Bottom of the lowest band, from local energies, in an orthorhombic lattice with space group Pnma

A particle in the infinite continuum has H = −∇² + V, where

V = 0.4 C₁ + 0.5 C₂ + 0.4 C₃
C₁ = cos x cos z
C₂ = sin y sin z
C₃ = sin x sin y cos z

The coordinates are the phases bᵢ·r of the cell's reciprocal basis, so ∇² = ∂x² + 1.5∂y² + 2∂z², with energies in units of ħ²b₁²/2m. Reciprocal vectors G = (h, j, l) have integer entries, and |G|² = h² + 1.5j² + 2l². Bound the least energy E₀, which is measured from V's mean.

Bounds are rounded outwards (lower ones down, upper ones up). Percentages come from the printed numbers.

Term by term V ≥ −(0.4×1 + 0.5×1 + 0.4×1) = −1.3, and subdividing the cell proves V ≥ v = −0.756. To improve on E₀ ≥ −0.756, write H = (∇ + ∇S)†·(∇ + ∇S) + ε, with S real and periodic. Here ε = V + ∇²S − |∇S|² is the local energy of exp(−S). The first term is nonnegative and annihilates exp(−S), so min ε ≤ E₀ ≤ max ε (Barta).

Build S from C₁, C₂ and C₃. Each symmetrized wave C below has −∇²C = tC, so its coefficient in ∇Cᵢ·∇Cⱼ is that in CᵢCⱼ times (tᵢ + tⱼ − t)/2.

wave | t | size at most
C₁ | 3 | 1
C₂ | 3.5 | 1
C₃ | 4.5 | 1
C₄ = cos 2x | 4 | 1
C₅ = sin 2x sin y | 5.5 | 1
C₆ = cos 2y | 6 | 1
C₇ = cos 2z | 8 | 1
C₈ = sin x sin 2z | 9 | 1
C₉ = cos 2x cos 2y | 10 | 1
C₁₀ = cos x sin y sin 2z | 10.5 | 1
C₁₁ = cos 2x cos 2z | 12 | 1
C₁₂ = sin 2x sin y cos 2z | 13.5 | 1
C₁₃ = cos 2y cos 2z | 14 | 1
C₁₄ = sin x cos 2y sin 2z | 15 | 1
C₁₅ = cos 2x cos 2y cos 2z | 18 | 1

C₁² = 1/4 + (1/4) C₄ + (1/4) C₇ + (1/4) C₁₁, so |∇C₁|² = 3/4 + (1/4) C₄ − (1/4) C₇ − (3/4) C₁₁
C₁C₂ = (1/2) C₁₀, so ∇C₁·∇C₂ = −C₁₀
C₁C₃ = (1/4) C₅ + (1/4) C₁₂, so ∇C₁·∇C₃ = (1/4) C₅ − (3/4) C₁₂
C₂² = 1/4 − (1/4) C₆ − (1/4) C₇ + (1/4) C₁₃, so |∇C₂|² = 7/8 − (1/8) C₆ + (1/8) C₇ − (7/8) C₁₃
C₂C₃ = (1/4) C₈ − (1/4) C₁₄, so ∇C₂·∇C₃ = −(1/8) C₈ + (7/8) C₁₄
C₃² = 1/8 − (1/8) C₄ − (1/8) C₆ + (1/8) C₇ + (1/8) C₉ − (1/8) C₁₁ − (1/8) C₁₃ + (1/8) C₁₅, so |∇C₃|² = 9/16 − (5/16) C₄ − (3/16) C₆ + (1/16) C₇ − (1/16) C₉ + (3/16) C₁₁ + (5/16) C₁₃ − (9/16) C₁₅

For S = s₁C₁ + s₂C₂ + s₃C₃, ε has mean −0.75 s₁² − 0.875 s₂² − 0.5625 s₃², and its terms include C₁ times 0.4 − 3 s₁, C₂ times 0.5 − 3.5 s₂ and C₃ times 0.4 − 4.5 s₃.

The coefficients 2/15, 1/7 and 4/45 would make ∇²S cancel V. Tuned for a term-by-term estimate, S = 0.13 C₁ + 0.14 C₂ + 0.089 C₃ gives
ε = −0.0342805625 + 0.01 C₁ + 0.01 C₂ − 0.0005 C₃ − 0.0017496875 C₄ − 0.005785 C₅ + 0.0039351875 C₆ + 0.0012799375 C₇ + 0.003115 C₈ + 0.0004950625 C₉ + 0.0364 C₁₀ + 0.0111898125 C₁₁ + 0.017355 C₁₂ + 0.0146746875 C₁₃ − 0.021805 C₁₄ + 0.0044555625 C₁₅.
The waves add up to at most 0.14274 in size, so E₀ ≥ −0.1771.

Subdivision proves −0.0916 ≤ ε ≤ 0.013 everywhere.

Since min ε is concave in S, it can be maximized numerically, and then proved by subdivision. The listed waves join S in order of their terms' sizes in the last ε above. The shortfall is measured from the upper end of −0.035416 ≤ E₀ ≤ −0.035415, which Ritz's method and a Schur complement give in 597 fully symmetric functions (the ground state is positive, so it has that symmetry).

waves in S | rounded coefficients of C₁, C₂, C₃ | E₀ ≥ | relative shortfall | time
C₁, C₂ and C₃ | 0.12, 0.14, 0.086 | −0.0873 | 147% | 0.1 s
+ C₁₀, C₁₄ | 0.13, 0.14, 0.088 | −0.0646 | 82% | 0.2 s
+ C₁₁, C₁₂, C₁₃ | 0.13, 0.14, 0.090 | −0.0488 | 38% | 0.4 s
+ C₄, C₅, C₆, C₇, C₈, C₉, C₁₅ | 0.13, 0.14, 0.089 | −0.0378 | 6.7% | 4.9 s
+ 15 more from the previous row's ε | 0.13, 0.14, 0.089 | −0.03590 | 1.4% | 1.0 s

Second-order perturbation theory gives −0.4²×(1/4)/3 − 0.5²×(1/4)/3.5 − 0.4²×(1/8)/4.5 ≈ −0.035635, which is provably too low, by about 0.62% of |E₀|.

Scale V by λ, and compare the first row's bound and relative shortfall with those of the Schur complement on the 5 functions of least t, which lowers λV among the rest to a floor proved afresh for each λ. Barta's bounds use the unrounded coefficients.

λ | E₀ at most | floor of λV | rounded coefficients in S | Barta | Schur
0.25 | −0.002226313 | −0.189 | 0.033, 0.036, 0.022 | −0.00575 (158%) | −0.002226328 (0.00067%)
1 | −0.035415 | −0.756 | 0.12, 0.14, 0.086 | −0.0873 (147%) | −0.035431 (0.045%)
4 | −0.523 | −3.03 | 0.37, 0.42, 0.28 | −0.988 (89%) | −0.540 (3.3%)
16 | −5.27 | −12.1 | 0.83, 1.0, 0.75 | −7.00 (33%) | −8.51 (61%)

Barta's bound is the higher only at λ = 16.